A dodecomino in the magnetic field B = 1.5

· ■ ■ ■ ·
■ ■ ■ ■ ·
■ ■ ■ ■ ■

These unit squares have the origin at the picture's lower left corner. Bound the lowest eigenvalue λ₁ of the continuum (−i∇ − A)², with curl A = B and hard walls.

Bounds, including that on |A|, are rounded outwards (lower ones down, upper ones up). Percentages come from the printed bounds.

The flux is 1.5×12/2π = 2.86 quanta. Take A = B(−0.6y + 0.7, 0.4x − 1).

hull corner | A/B | squared
(0, 0) | (0.7, −1) | 1.49
(5, 0) | (0.7, 1) | 1.49
(5, 1) | (0.1, 1) | 1.01
(4, 3) | (−1.1, 0.6) | 1.57
(1, 3) | (−1.1, −0.6) | 1.57
(0, 2) | (−0.5, −1) | 1.25

So |A| ≤ 1.26B, and by the triangle inequality no √λₙ moves faster than 1.26 per unit of B. If the bound so carried for level n exceeds Ritz value n − 1, Lehmann–Goerisch restores tight lower bounds below n. Each step thus spends at least one level. At B = 0, where Lehmann–Goerisch starts the chain from Liu's bound on a higher level, 1.9336 ≤ λ₁ ≤ 1.9338. Each row carries one bound to the next field, checks it against the Ritz value below it, and encloses λ₁ there.

at the old B | new B | carried bound | Ritz | λ₁
λ₁₈ ≥ 24.90 | 0.09 | (√24.90 − 0.1134)² ≥ 23.78 | λ₁₇ ≤ 23.51 | 1.934 to 1.936
λ₁₇ ≥ 23.35 | 0.24 | (√23.35 − 0.189)² ≥ 21.55 | λ₁₆ ≤ 21.42 | 1.943 to 1.944
λ₁₆ ≥ 21.31 | 0.27 | (√21.31 − 0.0378)² ≥ 20.96 | λ₁₅ ≤ 20.84 | 1.945 to 1.946
λ₁₅ ≥ 20.69 | 0.39 | (√20.69 − 0.1512)² ≥ 19.33 | λ₁₄ ≤ 19.23 | 1.958 to 1.959
λ₁₄ ≥ 19.17 | 0.43 | (√19.17 − 0.0504)² ≥ 18.73 | λ₁₃ ≤ 18.67 | 1.963 to 1.964
λ₁₃ ≥ 18.51 | 0.5 | (√18.51 − 0.0882)² ≥ 17.75 | λ₁₂ ≤ 17.60 | 1.974 to 1.975
λ₁₂ ≥ 17.54 | 0.64 | (√17.54 − 0.1764)² ≥ 16.09 | λ₁₁ ≤ 16.02 | 1.999 to 2.001
λ₁₁ ≥ 15.95 | 0.8 | (√15.95 − 0.2016)² ≥ 14.38 | λ₁₀ ≤ 14.25 | 2.036 to 2.038
λ₁₀ ≥ 14.21 | 0.89 | (√14.21 − 0.1134)² ≥ 13.36 | λ₉ ≤ 13.31 | 2.061 to 2.062
λ₉ ≥ 13.25 | 1.01 | (√13.25 − 0.1512)² ≥ 12.17 | λ₈ ≤ 12.05 | 2.097 to 2.098
λ₈ ≥ 12.02 | 1.11 | (√12.02 − 0.126)² ≥ 11.16 | λ₇ ≤ 11.03 | 2.131 to 2.132
λ₇ ≥ 10.98 | 1.17 | (√10.98 − 0.0756)² ≥ 10.48 | λ₆ ≤ 10.36 | 2.152 to 2.153
λ₆ ≥ 10.30 | 1.48 | (√10.30 − 0.3906)² ≥ 7.945 | λ₅ ≤ 7.864 | 2.280 to 2.281
λ₅ ≥ 7.836 | 1.5 | (√7.836 − 0.0252)² ≥ 7.695 | λ₄ ≤ 7.125 | 2.28973 to 2.28984

After 14 steps with 1141 quintic functions (3.5 s), 2.28973 ≤ λ₁ ≤ 2.28984, a width of 0.031% of the magnetic shift, which is about 2.28984 − 1.9336 = 0.35624. Also 3.740 ≤ λ₂ ≤ 3.741 and 5.530 ≤ λ₃ ≤ 5.532. The Landau bound λ₁ ≥ B reaches 66% of λ₁, and the diamagnetic bound, which is the field-free 1.9336, reaches 84%. Uncertified, the field-free state has the position covariance C ≈ [0.438, 0.041; 0.041, 0.290], so its shift B² det C/tr C ≈ 0.387 in the best linear gauge is 1.09 times the true one.